Carrying a lower bound's operators from one molecule to another: 8 electrons in 6 orbitals of the guanidinium ion with its C–N4 bond stretched to 2.35 Å

The guanidinium ion (CH₆N₃⁺, SMILES NC(N)=[NH2+], with its heavy atoms numbered from the left), with its C–N4 bond stretched from 1.33 to 2.35 Å. Bond lengths in Å: N1–C, C–N3 1.33. We keep 8 electrons in 6 localized RHF/cc-pVDZ orbitals, and freeze the other 24. Filled in the mean field: 1 = σ(C–N4), 2 = π(N1–C), 3 = π(C–N3), 4 = p(N4). Empty: 5 = π*(N1–C–N3), 6 = σ*(C–N4).

Let a_p and b_p remove an up and a down electron from orbital p, and E_pq = a_p†a_q + b_p†b_q. Then H = Σ h_pq E_pq + ½ Σ (pq|rs) (E_pq E_rs − δ_qr E_ps) is defined by these rounded integrals, with h_pq = h_qp and (pq|rs) = (qp|rs) = (rs|pq). Any others are set to zero. That can drop small repulsion integrals, apart from their mean field, which we add to h. With that and the rounding, this H is only a model of the active space. Energies are in millihartree.
h11 = −3031, h22 = −2675, h33 = −2675, h44 = −2684, h55 = −2588, h66 = −2865, h16 = −23, h23 = −118, h24 = −11, h25 = 135, h34 = −11, h35 = 135, h45 = 2
(11|11) = 497, (11|22) = 272, (11|33) = 272, (11|44) = 385, (11|55) = 379, (11|66) = 490, (22|22) = 585, (22|33) = 260, (22|44) = 167, (22|55) = 411, (22|66) = 256, (33|33) = 585, (33|44) = 167, (33|55) = 411, (33|66) = 256, (44|44) = 659, (44|55) = 201, (44|66) = 492, (55|55) = 518, (55|66) = 347, (66|66) = 556
(12|12) = 5, (13|13) = 5, (14|14) = 15, (15|15) = 30, (16|16) = 174, (23|23) = 9, (25|25) = 87, (26|26) = 3, (35|35) = 87, (36|36) = 3, (45|45) = 3, (46|46) = 24, (56|56) = 20
(11|16) = 38, (11|23) = 23, (11|24) = 3, (11|25) = −56, (11|34) = 3, (11|35) = −56, (22|16) = 73, (22|23) = −5, (22|24) = −3, (22|25) = 95, (22|34) = 3, (22|35) = −57, (22|45) = −11, (33|16) = 73, (33|23) = −5, (33|24) = 3, (33|25) = −57, (33|34) = −3, (33|35) = 95, (33|45) = −11, (44|16) = −160, (44|23) = 7, (44|24) = −3, (44|25) = −18, (44|34) = −3, (44|35) = −18, (44|45) = 31, (55|16) = 130, (55|23) = 23, (55|24) = 3, (55|25) = −49, (55|34) = 3, (55|35) = −49, (55|45) = −15, (66|16) = −47, (66|23) = 19, (66|25) = −46, (66|35) = −46, (66|45) = 11
(12|13) = 4, (12|14) = 2, (12|15) = −11, (12|26) = 3, (12|36) = 3, (12|56) = −9, (13|14) = 2, (13|15) = −11, (13|26) = 3, (13|36) = 3, (13|56) = −9, (14|15) = −5, (14|46) = −18, (14|56) = −5, (15|26) = −8, (15|36) = −8, (15|56) = 24, (16|23) = 12, (16|24) = 3, (16|25) = −29, (16|34) = 3, (16|35) = −29, (16|45) = −18, (23|25) = −20, (23|35) = −20, (24|25) = −4, (25|35) = 7, (25|45) = 2, (26|36) = 2, (26|56) = −6, (34|35) = −4, (35|45) = 2, (36|56) = −6

E₀ is the lowest energy of this finite-basis H for 8 electrons with total spin 0. ⟨H⟩ is linear in the moments γ_pq = ⟨E_pq⟩ and Γ(pq|rs) = ⟨E_pq E_rs⟩ − δ_qr γ_ps, the spin-free one- and two-electron reduced density matrices (RDMs). As H is real, we can take the state to be real, with γ_pq = γ_qp and Γ(pq|rs) = Γ(rs|pq) = Γ(qp|sr). Minimizing ⟨H⟩ over all values of the moments that meet a chosen set of necessary conditions is a semidefinite program, and gives a lower bound (the variational 2-RDM method, or bootstrap).

Our operators are the excitations E_pq, the triplet excitations M_pq = √6 b_p†a_q, the singlet pairs S_pq = b_q a_p + b_p a_q, the triplet pairs T_pq = √6 a_q a_p, the hole pairs S† and T†, and c_p = √2 a_p and c†. The square roots only clear fractions. Averaging a state over all directions of its spin leaves γ and Γ unchanged, so we always do so, for trial states too. Then γ and Γ determine the averages of our operators' products.

The N-representability conditions that we impose are:
- Sum rules, two for the number of electrons and one for the total spin: Σ γ_pp = 8, Σ_r Γ(pq|rr) = 7γ_pq and Σ_r Γ(pr|rq) = −2γ_pq.
- Box bounds: 0 ≤ γ_pp ≤ 2, 0 ≤ Γ(pp|qq) ≤ 4, and any other γ is within ±1 and Γ within ±2.
- ⟨A†A⟩ ≥ 0 for each single operator A above.
- The square O†O has ⟨O†O⟩ ≥ 0 for every real combination O of the operators in a chosen basis, so that their moment matrix ⟨A†B⟩ is positive semidefinite. It has a block for each type of operator, and the constant 1 counts as type E. Complete blocks give the P (S, T), Q (S†, T†) and G (E, M) conditions.

This H is small enough to diagonalize, so we do that first. To make a trial state, we take the main kets of the exact lowest state, and optimize and round their amplitudes. This trial state, which we don't normalize, gives an upper bound. In its kets, pq creates the singlet pair a_p†b_q† + a_q†b_p†, and pp creates a_p†b_p†.
ψ = 100|11 22 33 44⟩ − 24|22 33 44 66⟩ − 8|11 22 44 55⟩ − 8|11 33 44 55⟩ − 5|11 22 33 66⟩ − 5|16 22 33 44⟩ − 4|11 22 33 45⟩ + 3|16 22 33 45⟩ − 2|11 22 35 44⟩ − 2|11 25 33 44⟩ − 2|12 33 44 56⟩ − 2|13 22 44 56⟩ − 2|22 33 44 55⟩ + 2|22 44 55 66⟩ + 2|33 44 55 66⟩ + |16 22 35 44⟩ + |16 22 44 55⟩ + |16 25 33 44⟩ + |16 33 44 55⟩
Its energy is U ≈ −13844.990, and its correlation energy, counted from its first ket, is 65. The orbitals hold 1.88, 1.98, 1.98, 1.99, 0.04 and 0.12 electrons, each rounded separately. By the gap we mean U minus the lower bound, and by a gain or loss a rise or fall of the lower bound. We also solve with complete blocks beforehand, and use that bound and E₀ to judge our progress and decide when to stop.

We start from 61 operators, and add 7 by a quick search that, after each solve, takes the candidate with the highest estimated gain per operator. That gives this basis:
Complete blocks: c, c†
Block E: 1, E11, E16, E22, E23, E25, E33, E34, E35, E43, E44, E45, E52, E55, E61, E66
Block M: M11, M16, M22, M25, M32, M33, M34, M35, M42, M43, M44, M52, M55, M61, M66
Block S: S11, S16, S22, S25, S33, S34, S35, S44, S55, S66
Block S†: S11†, S16†, S22†, S25†, S33†, S34†, S44†, S55†, S66†
Block T: T16, T25, T34
Block T†: T16†, T25†, T34†
The bound is then −14054.8.

At each step we look for single operators or small groups that would rule out the current minimizer, and shortlist them, mainly by cheap estimates that use ψ. We try each candidate by solving again, and keep the one that raises the bound most per operator. Those that we show or work through are picked afterwards: the winner, and a sample that favours large gains and violations. Choices are made before rounding, and ties or very near ties are broken arbitrarily. Gains, losses and computed bounds follow from the rounded gaps, so a very small gain or loss shows as zero. Moments, matrix entries, weights and other diagnostics are each rounded from unrounded values, so they can disagree in the last digits, or show as zero when small. Numbers are computed in floating point unless they are called proved. Proved bounds are rounded outwards, and the windows between them come from the printed numbers, as do percentages. By the minimizer we mean the optimal moments, taken near their analytic centre if they aren't unique.

In tables, O combines the new operators, and perhaps some already in the basis, so that its square has a negative average at the minimizer.

Steps 1 to 16, showing only what we keep:
step | gap | add | O | ⟨O†O⟩ | in ψ | gain
1 | 209.8 | S23† | S16† + S23† | −8.0 | 0.02 | 50.7
2 | 159.1 | M45 | M45 − M66 | −7.9 | 0.04 | 41.1
3 | 118.0 | E24 | E16 + E24 | −3.8 | 0.15 | 32.7
4 | 85.3 | S45† | S11† − S45† | −7.6 | 0.24 | 20.4
5 | 64.9 | T45† | T16† − T45† | −7.9 | 0.02 | 20.5
6 | 44.4 | S24† | S11† + S24† | −7.7 | 0.22 | 8.7
7 | 35.7 | S35† | S35† − 0.7 S11† | −0.48 | 0.11 | 7.5
8 | 28.16 | T35† | T16† − T35† | −8.0 | <0.01 | 5.35
9 | 22.81 | E53 | E35 − 0.7 E16 − 0.3 E61 + 0.2 E53 | −0.071 | 0.044 | 4.39
10 | 18.42 | E54 | E16 − 0.2 E54 + 0.2 E61 | −0.040 | 0.063 | 3.10
11 | 15.32 | M53 | M35 − 0.6 M16 − 0.2 M53 + 0.2 M61 | −0.082 | 0.081 | 2.08
12 | 13.24 | E32 | E32 + 0.9 E16 + 0.2 E61 | −0.17 | 0.039 | 0.96
13 | 12.28 | M23 | M23 − 0.9 M16 + 0.2 M61 | −0.21 | 0.058 | 0.47
14 | 11.81 | S14†, S46† | S46† − 0.7 S14† | −0.063 | 0.0023 | 1.19
15 | 10.62 | S12†, S13†, S56† | S12† + 0.9 S13† − 0.2 S56† | −0.061 | 0.021 | 1.05
16 | 9.57 | E21, E31, E56 | E21 + E31 − 0.8 E56 | −0.15 | 0.037 | 1.30

With 21 operators added, the gap is 8.27. We stop here, and accept this gap against the 4.91 that complete blocks would leave. We try removing each operator in turn, and drop 25 that add little. We keep these, with a gap of 8.53:
Block E: all but E12, E13, E14, E15, E26, E36, E41, E42, E43, E44, E46, E51, E62, E63, E64 and E65
Block M: M11, M16, M23, M25, M32, M35, M44, M45, M52, M53, M55, M61, M66
Block S: S11, S16, S22, S25, S33, S35, S55, S66
Block S†: all but S15†, S26† and S36†
Block T†: T16†, T25†, T35†, T45†

The dual solution is a certificate: it writes ⟨H⟩ as the bound plus nonnegative terms, such as weighted squares. A term's slack is its value in ψ, so the slacks add up to the gap and show where the bound, or ψ, falls short. In a tight certificate, an operator's square can therefore have a large weight only if the operator nearly annihilates ψ. A certificate's split into squares isn't unique, so squares that we quote in different places can come from different splits.

The sum-of-squares certificate for the conditions that we chose, rounded to rational numbers and verified in exact arithmetic, proves E₀ ≥ −13853.53. These are some of its main squares:
weight | operator | slack
223 | E55 + 0.87 E16 + 0.83 E22 − 4.2 + … | 3.0
107 | S33† + 0.65 S35† − 0.16 S25† + 0.13 S22† + … | 0.1
105 | S22† + 0.69 S25† − 0.25 S35† + 0.08 S55† + … | 0.05
47 | E25 + E35 − 0.34 E66 − 0.29 E11 + … | 0.3
The operator S25† − S35† puts an electron into the combination of orbitals φ2 − φ3 (where φ_p is orbital p), which already holds 1.99 electrons. So its square averages to 0 in ψ, against 0.0044 for S25† alone.
The operator S35† − S25† puts an electron into the combination of orbitals φ3 − φ2, which already holds 1.99 electrons. So its square averages to 0 in ψ, against 0.0044 for S35† alone.
The sum E11 + E66 counts the electrons in σ(C–N4) and σ*(C–N4) together, and that number fluctuates much less than its parts: its variance is 0.011 in ψ, against 0.22 for E66 alone.

With the trial state, we have proved −13853.53 ≤ E₀ ≤ −13844.99, a window of 8.54, or 13% of ψ's correlation energy. Our earlier diagonalization gave E₀ ≈ −13845.63, so the lower bound is off by 7.90 and the upper by 0.64.

The next molecule: Thiozone (S₃, SMILES S=S=S, with its heavy atoms numbered from the left). It lies in the yz plane. Bond lengths in Å: S1–S2, S2–S3 1.93. We keep 8 electrons in 6 localized RHF/cc-pVDZ orbitals, and freeze the other 40. Filled in the mean field: 1 = σ(S2–S3), 2 = πx(S1–S2), 3 = πx(S2–S3), 4 = p(S3). Empty: 5 = πx*(S1–S2–S3), 6 = σ*(S2–S3). We choose molecules whose active orbitals, when localized, have the same pattern of σ and π bonds, if any. We number each one's orbitals to match the last as well as we can, by their integrals and mean-field density, and carry each operator over by those numbers. H now has these integrals:
h11 = −3500, h22 = −2186, h33 = −2739, h44 = −2695, h55 = −2299, h66 = −2524, h14 = −20, h16 = 62, h23 = −152, h25 = 293, h35 = −106, h46 = −7
(11|11) = 608, (11|22) = 269, (11|33) = 406, (11|44) = 383, (11|55) = 333, (11|66) = 461, (22|22) = 379, (22|33) = 234, (22|44) = 194, (22|55) = 306, (22|66) = 250, (33|33) = 379, (33|44) = 359, (33|55) = 306, (33|66) = 363, (44|44) = 458, (44|55) = 273, (44|66) = 365, (55|55) = 316, (55|66) = 311, (66|66) = 412
(12|12) = 5, (13|13) = 41, (14|14) = 25, (15|15) = 10, (16|16) = 97, (23|23) = 24, (25|25) = 83, (26|26) = 5, (34|34) = 18, (35|35) = 83, (36|36) = 19, (45|45) = 8, (46|46) = 20, (56|56) = 15
(11|14) = 4, (11|16) = 19, (11|23) = 36, (11|25) = −75, (22|14) = 9, (22|16) = 44, (22|23) = 11, (22|25) = 43, (22|35) = −62, (33|16) = −23, (33|23) = 11, (33|25) = −62, (33|35) = 43, (33|46) = 2, (44|14) = −2, (44|16) = −71, (44|23) = −10, (44|25) = −50, (44|35) = 81, (44|46) = 4, (55|14) = 2, (55|16) = 20, (55|23) = 16, (55|25) = −19, (55|35) = −19, (66|16) = −6, (66|23) = 20, (66|25) = −63, (66|35) = 19
(12|13) = 9, (12|15) = −6, (12|26) = 4, (12|36) = 6, (12|56) = −5, (13|15) = −6, (13|26) = 10, (13|36) = −5, (13|56) = −21, (14|25) = 4, (14|46) = −17, (15|26) = −4, (15|36) = −12, (15|56) = 4, (16|23) = 30, (16|25) = −10, (16|35) = −67, (16|46) = −2, (23|25) = −30, (23|35) = −30, (24|34) = −3, (24|45) = −2, (25|35) = −7, (26|36) = 2, (26|56) = −7, (34|45) = 11, (35|46) = 2, (36|56) = 2

As before, we first diagonalize H, solve with complete blocks, and make a trial state:
ψ = 200|11 22 33 44⟩ − 40|11 33 44 55⟩ − 36|11 22 44 55⟩ − 20|11 23 44 55⟩ − 11|22 33 44 66⟩ − 8|11 22 35 44⟩ − 7|11 25 33 44⟩ + 7|16 22 35 44⟩ − 5|11 22 33 66⟩ − 5|11 22 44 66⟩ − 4|13 22 44 56⟩ + 3|16 22 44 55⟩ + 3|16 23 44 55⟩ + 3|22 44 55 66⟩ + 2|33 44 55 66⟩ + |16 25 33 44⟩
Its energy is U ≈ −13313.562, and its correlation energy, counted from its first ket, is 52. The orbitals hold 1.98, 1.91, 1.91, 2.00, 0.18 and 0.02 electrons.

With the same 64 operators, the bound is −13432.3 and the gap is 118.7. This is what removing some of them would lose, for the last H and for this one:
operator | loss before | loss now
E21 | 1.09 | 34.1
E34 | 28.1 | 10.1
M11 | 0.43 | 0.5
S33 | 0.54 | 0.5
S35† | 4.48 | 5.1
S44† | 149.9 | 243

Step 1. The gap is 118.7. We try 30 candidates, and show 9.
Slack in each block or other part of the certificate, leaving out any that rounds to zero: box bounds 112, E 3, M 1, S 1, S† 2.
Terms with most slack, taking at most one from each block: 18(2 − Γ(13|36)) has 36; 8.0(2 + Γ(14|52)) has 16.
The off-diagonal moments that lower the minimizer's energy most, relative to ψ, are Γ(13|62) = −2 (0.00 in ψ; coefficient 20 in ⟨H⟩, counting every term with this moment), Γ(13|36) = 2 (0.01 in ψ; coefficient −10 in ⟨H⟩), Γ(14|25) = −2 (0.00 in ψ; coefficient 8 in ⟨H⟩) and Γ(14|52) = −2 (0.00 in ψ; coefficient 8 in ⟨H⟩).
add | O | ⟨O†O⟩ | in ψ | gain
E36 | E31 − E36 | −3.9 | 0.11 | 43.4
E46 | E46 − 0.7 E11 + 0.7 E33 | −5.5 | 0.08 | 28.4
E64 | E11 − E33 − E64 | −5.9 | 2.1 | 23.7
M12 | M12 − M45 | −7.6 | 0.05 | 14.8
M14 | M14 − 0.9 M25 | −2.7 | 0.27 | 23.7
M22 | M16 − M22 | −7.9 | 0.08 | 35.8
M33 | M16 + M33 | −7.9 | 0.10 | 35.8
S36† | S34† + S36† | −6.6 | 0.08 | 47.5
T23† | T16† − T23† | −8.0 | <0.01 | 16.2
We keep S36†, which puts a singlet pair into πx(S2–S3) and σ*(S2–S3). The new certificate has S36† in the square of S13† − 0.22 S34† − 0.22 S45† − 0.17 S36† + …, with weight 54, and its cross terms with S36† supply all of the coefficient 4 of Γ(35|64) in ⟨H⟩.

Step 2. The gap is 71.2. We try 30 candidates.
Terms with most slack: 8.0(2 + Γ(13|62)) has 16; 8.0(2 + Γ(14|52)) has 16; 6.9(2 − Γ(15|24)) has 14.
Off the diagonal, the energy is lowered most by Γ(13|62) = −2 (0.00 in ψ; coefficient 20 in ⟨H⟩), Γ(14|25) = −2 (0.00 in ψ; coefficient 8 in ⟨H⟩), Γ(14|52) = −2 (0.00 in ψ; coefficient 8 in ⟨H⟩) and γ25 = −0.077 (−0.060 in ψ; coefficient 586 in ⟨H⟩).
As a check, we then solve for each operator not yet in block E, with these gains: E12 → 0.0; E13 → 0.1; E14 → 32.6; E15 → 0.1; E26 → 1.1; E36 → 14.6; E41 → 33.0; E42 → 0.0; E43 → 0.0; E44 → 0.0; E46 → 16.7; E51 → 13.2; E62 → 14.3; E63 → 20.8; E64 → 15.0; E65 → 0.6.
And for each not yet in block M: M12 → 14.7; M13 → 0.0; M14 → 22.8; M15 → 0.0; M21 → 0.0; M22 → 0.0; M24 → 0.0; M26 → 0.0; M31 → 0.0; M33 → 0.0; M34 → 0.0; M36 → 0.0; M41 → 23.3; M42 → 0.0; M43 → 0.0; M46 → 7.3; M51 → 0.0; M54 → 0.0; M56 → 0.0; M62 → 0.0; M63 → 6.0; M64 → 6.3; M65 → 0.8.
The best of these is also the best of our candidates. We keep E41, which moves an electron from σ(S2–S3) to p(S3). Since E41 puts an electron into the nearly full p(S3), it nearly annihilates ψ, and its square averages to only 0.0011 there. The new certificate has E41 in the square of E41 − 0.15 E33 + 0.11 E25 + 0.3 + …, with weight 36, and its cross terms with E41 supply all of the coefficient 8 of Γ(14|25) in ⟨H⟩.

Step 3. The gap is 38.2. We try 29 candidates, and show 10.
Slack by part: box bounds 32.0, single operators 0.4, E 2.4, M 0.7, S 0.4, S† 2.0, T† 0.3.
Terms with most slack: 6.0(2 + Γ(13|62)) has 12; 3.8(2 + Γ(35|46)) has 8; 3.3(2 − Γ(34|63)) has 7.
add | O | ⟨O†O⟩ | in ψ | gain
E36 | E34 − E36 | −4.0 | 0.09 | 13.7
E46 | E46 − 0.7 E22 + 0.7 E33 | −5.1 | 0.14 | 16.1
E63 | E45 − 0.6 E63 | −1.7 | 0.68 | 20.1
E64 | E22 − E33 − E64 | −5.3 | 2.3 | 14.6
M12, M36 | M12 − M36 | −3.9 | 0.07 | 15.5
M12, M36, M54 | M36 − 0.9 M12 − 0.3 M54 | −4.2 | 0.55 | 21.4
M14 | M14 − 0.9 M35 | −1.0 | 0.24 | 0.1
M41 | M41 + 0.6 M35 − 0.2 M53 | −0.16 | 0.071 | 0.1
T16, T23 | T16 − 0.5 T23 | −2.6 | 1.4 | 14.5
T23† | T16† − T23† | −8.0 | <0.01 | 16.1
We keep E63, which moves an electron from πx(S2–S3) to σ*(S2–S3).

Step 4. The gap is 18.08. We try 30 candidates.
Terms with most slack: 3.3(2 − Γ(34|63)) has 6.7; the square of E21 + 0.66 E31 − 0.42 E56 + 0.34 E45 + … with weight 17 has 2.8; the square of S44† + 0.51 S33† + 0.33 S11† − 0.32 S25† + … with weight 36 has 1.4.
Off the diagonal, the energy is lowered most by γ25 = −0.080 (−0.060 in ψ; coefficient 586 in ⟨H⟩), Γ(33|46) = −1.94 (0.00 in ψ; coefficient 4 in ⟨H⟩) and Γ(13|62) = −0.39 (0.00 in ψ; coefficient 20 in ⟨H⟩).
As a check, we then solve for each operator not yet in block E, with these gains: E12 → 0.08; E13 → 0.14; E14 → 1.10; E15 → 0.60; E26 → 3.79; E36 → 7.32; E42 → 0.01; E43 → 6.16; E44 → 0.00; E46 → 9.22; E51 → 0.21; E62 → 1.13; E64 → 7.71; E65 → 0.09.
And for each not yet in block M: M12 → 0.09; M13 → 0.10; M14 → 0.21; M15 → 0.00; M21 → 0.00; M22 → 0.09; M24 → 0.00; M26 → 0.00; M31 → 0.00; M33 → 0.09; M34 → 0.00; M36 → 0.00; M41 → 0.18; M42 → 0.00; M43 → 0.00; M46 → 0.20; M51 → 0.00; M54 → 0.00; M56 → 0.00; M62 → 0.00; M63 → 0.00; M64 → 0.14; M65 → 0.13.
The best of these is also the best of our candidates. We keep E46, which moves an electron from σ*(S2–S3) to p(S3). Since E46 puts an electron into the nearly full p(S3), it nearly annihilates ψ, and its square averages to only 0.0011 there. The new certificate has E46 in the square of E46 − 0.11 E11 + 0.05 E53 + 0.52 + …, with weight 39, and its cross terms with E46 supply all of the coefficient 4 of Γ(35|46) in ⟨H⟩.

Steps 5 to 9, showing only what we keep:
step | gap | add | O | ⟨O†O⟩ | in ψ | gain
5 | 8.86 | T23† | T16† − T23† | −1.6 | <0.01 | 2.97
6 | 5.89 | E14 | E14 + 0.8 E25 | −0.15 | 0.077 | 0.82
7 | 5.07 | E64 | E46 + 0.06 E64 + 0.04 E53 | −0.0058 | 0.0058 | 0.38
8 | 4.69 | E36 | E36 + E45 | −0.23 | 0.003 | 0.30
9 | 4.39 | E15 | E45 + 0.9 E15 | −0.029 | 0.0018 | 0.42

With 9 operators added, the gap is 3.97. We stop here, and accept this gap against the 2.231 that complete blocks would leave. We try removing each operator in turn, and drop 12 that add little. We keep these, with a gap of 4.15:
Block E: all but E12, E13, E24, E26, E34, E42, E43, E44, E45, E51, E54, E62 and E65
Block M: M11, M16, M23, M25, M32, M35, M44, M52, M53, M55, M61, M66
Block S: S11, S25, S33, S55, S66
Block S†: all but S14†, S15†, S26†, S45† and S46†
Block T†: T16†, T23†, T25†, T35†

The sum-of-squares certificate for the conditions that we chose, rounded to rational numbers and verified in exact arithmetic, proves E₀ ≥ −13317.72. These are some of its main squares:
weight | operator | slack
347 | E16 + 0.26 E22 + 0.25 E11 − 1.22 + … | 0.70
78 | E35 − 0.77 E22 − 0.68 E55 + 3.56 + … | 0.43
42 | S22† + 0.67 S23† + 0.54 S33† + 0.24 S55† + … | 0.14
39 | E25 + 0.59 E22 + 0.52 E55 − 1.46 + … | 0.10
To see why S22† and S55† go together, note that S22†|11 33 44 55⟩ = S55†|11 22 33 44⟩. These kets have amplitudes −40 and 200 in ψ, so they cancel in S22† + 0.2 S55†. Its square averages to 0.0002 in ψ, against 0.14 for S22† alone.

With the trial state, we have proved −13317.72 ≤ E₀ ≤ −13313.56, a window of 4.16, or 8.0% of ψ's correlation energy. Our earlier diagonalization gave E₀ ≈ −13314.19, so the lower bound is off by 3.53 and the upper by 0.63.

Here is a summary, with the gap that each H has if we give it the final basis, or complete blocks:
molecule | gap at first | added | dropped | kept | gap then | with the final basis | with complete blocks
1 | 209.8 | 21 | 25 | 64 | 8.53 | 511 | 4.91
2 | 118.7 | 9 | 12 | 61 | 4.15 | 4.15 | 2.231